Density-matrix bounds for Be₂⁺ as its bond stretches, (3e, 8o)

The bond length is set to r = 1.9, 2.25, 2.7, 3.3, 3.8, 4.5 and 5.6 Å. At each point H is the Coulomb Hamiltonian of 3 electrons in the 8 natural orbitals of a ²B₁u CASSCF/6-31G solution, with 2 inner orbitals (1 ag, 1 b₁u) kept full. This finite model is defined by its integrals in double precision, and its lower bounds say nothing about the continuum.

Orbitals at 2.25 Å (D2h labels; main atomic weights):
1 (ag): σ; Be 2s 91%, Be 2p 8%
2 (b₁u): σ*; Be 2s 93%
3 (ag): σ; Be 2p 88%, Be 2s 8%
4 (b₂u), 5 (b₃u): π; Be 2p 97%
6 (b₂g), 7 (b₃g): π*; Be 2p 98%
8 (b₁u): σ*; Be 2p 88%

E(r) is H's lowest doublet eigenvalue, in millihartree (mEh) from −28.898 hartree. The correlation energy will mean its depth below Φ, the high-spin determinant of these orbitals with most weight in that state. How do the lower bounds hold up along this path, and what do they prove about its shape?

Energy bounds are rounded outwards (lower ones down, upper ones up). The gaps and percentages that follow come from the printed numbers, and are rounded up where marked ≤.

⟨H⟩ is linear in the one- and two-electron density matrices (the moments), so its minimum under conditions that every state obeys is a lower bound, here certified in interval arithmetic. The minimizing moments are called the optimum. With annihilators a, occupations n = a†a and their total N, ⟨B†B⟩ ≥ 0 for any linear combination B of monomials aa (D), a†a† (Q) or a†a (G). For aaa (T1) or a†aa (T2), the three-electron terms cancel in ⟨B†B + BB†⟩ ≥ 0. With S_z = S = 1/2, the sum rules are ⟨X(N↑ − 2)⟩ = ⟨X(N↓ − 1)⟩ = ⟨XS₊⟩ = 0 for X = 1 or a†a.

Full CI gives the trial state Ψ (²B₁u), which is numerically exact, so the gaps below are the lower bounds' own slack.
r | natural occupations | weight of Φ | correlation energy | E ≤
1.9 Å | 1.88 0.98 0.05 0.03 0.03 0.01 0.01 0.01 | 0.92 | 48.2 | −33.076
2.25 Å | 1.88 0.98 0.06 0.03 0.03 0.01 0.01 0.01 | 0.91 | 49.7 | −50.070
2.7 Å | 1.86 0.98 0.07 0.03 0.03 0.01 0.01 0.01 | 0.90 | 51.8 | −41.965
3.3 Å | 1.85 0.97 0.07 0.03 0.03 0.02 0.02 0.01 | 0.89 | 52.7 | −23.023
3.8 Å | 1.84 0.97 0.07 0.03 0.03 0.02 0.02 0.01 | 0.89 | 52.0 | −9.453
4.5 Å | 1.84 0.96 0.06 0.03 0.03 0.03 0.03 0.02 | 0.89 | 49.9 | 3.614
5.6 Å | 1.85 0.95 0.04 0.03 0.03 0.03 0.03 0.03 | 0.90 | 47.7 | 12.459

Lower bounds, with each gap as a share of the correlation energy:
r | DQ | DQG | DQG+T1 | DQG+T1+T2
1.9 Å | −60.3 (56%) | −33.698 (1.3%) | −33.691 (1.3%) | −33.077 (≤ 0.0021%)
2.25 Å | −74.9 (50%) | −50.619 (1.1%) | −50.615 (1.1%) | −50.071 (≤ 0.0021%)
2.7 Å | −66.3 (47%) | −42.452 (0.94%) | −42.448 (0.93%) | −41.966 (≤ 0.0020%)
3.3 Å | −51.5 (54%) | −23.555 (1.0%) | −23.555 (1.0%) | −23.024 (≤ 0.0019%)
3.8 Å | −50.7 (79%) | −10.274 (1.6%) | −10.241 (1.5%) | −9.454 (≤ 0.0020%)
4.5 Å | −61.1 (130%) | 2.096 (3.0%) | 2.167 (2.9%) | 3.613 (≤ 0.0021%)
5.6 Å | −77.0 (188%) | 5.97 (14%) | 6.77 (12%) | 12.458 (≤ 0.0021%)
mean seconds | 0.1 | 0.2 | 0.4 | 2.4

Next is the DQG optimum, uncertified. An eigenvalue is the least value of a condition's mean square over B with coefficients of norm 1 (– if above −10⁻⁵). At 5.6 Å another doublet is so close that the optimum may resemble a mixture of states.
r | DQG gap | largest difference from Ψ's occupations | T1 eigenvalue | T2 eigenvalue | gap closed by T1
1.9 Å | 0.622 | 0.0036 | −0.00044 | −0.0023 | 1.1%
2.25 Å | 0.549 | 0.0032 | −0.00018 | −0.0024 | 0.7%
2.7 Å | 0.487 | 0.0036 | −0.00028 | −0.0028 | 0.8%
3.3 Å | 0.532 | 0.0067 | −0.00019 | −0.0044 | 0%
3.8 Å | 0.821 | 0.015 | −0.0027 | −0.0090 | 4.0%
4.5 Å | 1.518 | 0.081 | −0.0054 | −0.015 | 4.7%
5.6 Å | 6.489 | 0.45 | −0.014 | −0.046 | 12%

At 2.25 Å, Ψ has the leading weights |21000000⟩ 0.909, |11100000⟩ 0.038, |01020000⟩ 0.0097 (digits are occupations of that point's natural orbitals, in order). The DQG optimum violates T2, for example on orbitals 1 [σ], 2 [σ*], 3 [σ] and 8 [σ*]. Take B₁ = a†₈↓a₃↑a₁↑ and B₂ = a†₈↓a₈↑a₂↑ (braces are anticommutators).
rounded mean of | Ψ | DQG
{B₁†, B₁} = n₁↑n₃↑(1−n₈↓) + (1−n₁↑)(1−n₃↑)n₈↓ = n₈↓ + n₁↑n₃↑ − n₁↑n₈↓ − n₃↑n₈↓ | 0.0271 | 0.0266
{B₂†, B₂} = n₂↑n₈↑(1−n₈↓) + (1−n₂↑)(1−n₈↑)n₈↓ | 0.0011 | −0.0001
{B₁†, B₂} = [(1−n₈↓) + n₈↓]a†₁↑a†₃↑a₈↑a₂↑ = a†₁↑a†₃↑a₈↑a₂↑ | −0.0050 | −0.0049
The last column's −0.0001 for B₂ is already impossible, and the cross term makes it worse. For B = B₁ + 4B₂, ⟨B†B + BB†⟩ = 0.0266 − 16×0.0001 − 8×0.0049 = −0.0142, against 0.0047 in Ψ. Alone, this 2×2 block gives E ≥ −50.588, closing 5.6% of the gap.

At 5.6 Å, where the DQG gap is largest in mEh, Ψ has the leading weights |21000000⟩ 0.895, |10001100⟩ 0.017, |10010010⟩ 0.017. The DQG optimum violates T2, for example on orbitals 1 [σ] and 2 [σ*]. For B = a†₂↑a₂↓a₁↑, {B†, B} = n₁↑(1−n₂↑)n₂↓ + (1−n₁↑)n₂↑(1−n₂↓) = n₂↑ − n₁↑n₂↑ + n₁↑n₂↓ − n₂↑n₂↓ has the mean 0.054 in Ψ, but −0.023 in that optimum. Alone, this inequality gives E ≥ 6.05, closing 1.2% of the gap.

That optimum also violates T1, for example on orbitals 1 [σ], 2 [σ*], 5 [π] and 6 [π*]. Take B₁ = a₆↑a₂↓a₂↑, B₂ = a₆↑a₁↓a₁↑, B₃ = a₅↑a₂↑a₁↓ and B₄ = a₅↑a₂↓a₁↑.
rounded mean of | Ψ | DQG
{B₁†, B₁} = n₂↑n₂↓n₆↑ + (1−n₂↑)(1−n₂↓)(1−n₆↑) = 1 − n₂↑ − n₂↓ − n₆↑ + n₂↑n₂↓ + n₂↑n₆↑ + n₂↓n₆↑ | 0.0404 | 0.1204
{B₂†, B₂} = n₁↑n₁↓n₆↑ + (1−n₁↑)(1−n₁↓)(1−n₆↑) | 0.0424 | 0.1156
{B₃†, B₃} = n₁↓n₂↑n₅↑ + (1−n₁↓)(1−n₂↑)(1−n₅↑) | 0.0445 | 0.0311
{B₄†, B₄} = n₁↑n₂↓n₅↑ + (1−n₁↑)(1−n₂↓)(1−n₅↑) | 0.0420 | 0.0148
{B₁†, B₂} = [n₆↑ + (1−n₆↑)]a†₂↑a†₂↓a₁↓a₁↑ = a†₂↑a†₂↓a₁↓a₁↑ | −0.0002 | −0.0959
{B₁†, B₃} = −[n₂↑ + (1−n₂↑)]a†₂↓a†₆↑a₅↑a₁↓ = −a†₂↓a†₆↑a₅↑a₁↓ | 0.0000 | 0.0220
{B₁†, B₄} = [n₂↓ + (1−n₂↓)]a†₂↑a†₆↑a₅↑a₁↑ = a†₂↑a†₆↑a₅↑a₁↑ | −0.0080 | −0.0074
{B₂†, B₃} = −[n₁↓ + (1−n₁↓)]a†₁↑a†₆↑a₅↑a₂↑ = −a†₁↑a†₆↑a₅↑a₂↑ | 0.0086 | 0.0046
{B₂†, B₄} = [n₁↑ + (1−n₁↑)]a†₁↓a†₆↑a₅↑a₂↓ = a†₁↓a†₆↑a₅↑a₂↓ | 0.0000 | −0.0166
{B₃†, B₄} = [n₅↑ + (1−n₅↑)]a†₁↓a†₂↑a₂↓a₁↑ = a†₁↓a†₂↑a₂↓a₁↑ | −0.0017 | −0.0004
For B = B₁ + B₂ − B₃ + B₄, the last column gives ⟨B†B + BB†⟩ = 0.1204 + 0.1156 + 0.0311 + 0.0148 − 2×0.0959 − 2×0.0220 − 2×0.0074 − 2×0.0046 − 2×0.0166 + 2×0.0004 = −0.0103, against 0.1391 in Ψ. Alone, this 4×4 block gains next to nothing.

One point's lower bound and another's upper bound enclose E(5.6 Å) − E(2.25 Å), which the trial energies put at 62.529.
conditions | at least | at most | width over that
DQG | 5.97 − (−50.070) = 56.04 | 12.459 − (−50.619) = 63.078 | 11%
DQG+T1 | 6.77 − (−50.070) = 56.84 | 12.459 − (−50.615) = 63.074 | 10%
DQG+T1+T2 | 12.458 − (−50.070) = 62.528 | 12.459 − (−50.071) = 62.53 | 0.0032%
DQG proves that 2.25 Å is the lowest of these points in this orbital space, whereas DQ cannot rule out 1.9 Å, 2.7 Å, 3.3 Å, 3.8 Å, 4.5 Å or 5.6 Å.